The mixture A₅B₂ in a three-dimensional trap, with Gaussian forces

Five bosons A of mass 2 and two bosons B of mass 1 move in ℝ³, each with p²/2m + ½mx² (ħ = ω = 1). A pair at distance r has V = 0.4 exp(−r²) for AA, V = −0.8 exp(−r²) for AB and V = 0.2 exp(−r²) for BB. E is the ground-state energy.

Bounds, including those on the pairs' levels, are rounded outwards (lower ones down, upper ones up). The gap and percentages come from the printed numbers.

The total mass is 10 + 2 = 12. Post's identity makes H − 3/2 a sum of pair terms ½wp² + ½kr² + V, with k = mm′/12 and w = (m + m′)²/(12mm′). Bazley's projection certifies their levels.
pair | number | k | w | √(wk) | first order | level ≥
AA | 10 | 1/3 | 1/3 | 0.3333 | 0.5000 + 0.1414 | 0.6280
AB | 10 | 1/6 | 3/8 | 0.2500 | 0.3750 − 0.2024 | 0.1120
BB | 1 | 1/12 | 1/3 | 0.16667 | 0.2500 + 0.0385 | 0.2844
So E ≥ 1.5 + 10 × 0.6280 + 10 × 0.1120 + 0.2844 = 9.1844.

The internal kinetic energy of A₅ and B₂ can be reshared, since any normalized mix of pᵢ − P/N, pⱼ − P′/N′ and two species' relative momentum is conjugate to r, with P and P′ their total momenta. A share s from N bosons of total mass M gives like pairs w = 4s/M, and n unlike pairs √w = Σ√(s(N − 1)²/Mn) + √((M + M′)²/12MM′n). A gives 0.56 (was 5/6) to AA and 0.44 (was 1/6) to AB; B gives 0.958 (was 5/6) to AB and 0.042 (was 1/6) to BB (0.36 s to optimize).
pair | w, rounded down | √(wk) | first order | level ≥
AA | 0.56 × 2/5 ≥ 0.22400 | 0.27325 | 0.4099 + 0.1629 | 0.5555
AB | [√(0.44 × 4/25) + √(0.958 × 1/20) + √(3/50)]² ≥ 0.53164 | 0.29767 | 0.4465 − 0.1720 | 0.2286
BB | 0.042 × 2 ≥ 0.084000 | 0.08367 | 0.1255 + 0.0705 | 0.1830
Now E ≥ 1.5 + 10 × 0.5555 + 10 × 0.2286 + 0.1830 = 9.5240.

From above take exp(−½Σar²), with a = 0.28 for AA, 0.26 for AB and 0.075 for BB. A pair has ⟨r²⟩ = (3/2)R and ⟨exp(−r²)⟩ = (1 + R)^(−3/2), where R is its resistance in a network of conductances a. Modes within A have stiffness 5 × 0.28 + 2 × 0.26 = 1.92 and within B have stiffness 5 × 0.26 + 2 × 0.075 = 1.45. Energies are rounded up.
pair | R | (3/4)a(1/m + 1/m′) | (3/4)kR | ⟨V⟩ | all such pairs
AA | 2/1.92 ≈ 1.04167 | 0.21000 | 0.26042 | 0.13712 | 6.07540
AB | (4/5)/1.92 + (1/2)/1.45 + 1/2.600 ≈ 1.1461 | 0.29250 | 0.14327 | −0.25445 | 1.81320
BB | 2/1.45 ≈ 1.3793 | 0.11250 | 0.08621 | 0.05450 | 0.25321
With the centre of mass, E ≤ 9.6419.

So 9.5240 ≤ E ≤ 9.6419. The gap 0.1179 is 3.0% of the trial state's Σ|⟨V⟩| = 3.97, and resharing closed 74% of Post's. Gaussians of the unrounded widths overshoot the reshared levels by totals of 0.0332 for AA, 0.0812 for AB and 0.0034 for BB, leaving 0.0001 for the trial state's extra kinetic energy and rounding. Attraction wins, as E is below the free 10.5.

Changing only AB gives:
V for AB | A's share to AB | Post | reshared | upper
0.8 exp(−r²) | 0.14 | 13.333 | 13.340 | 13.539
−0.4 exp(−r²) | 0.328 | 10.651 | 10.768 | 10.829
−1.6 exp(−r²) | 0.646 | 5.462 | 6.573 | 6.803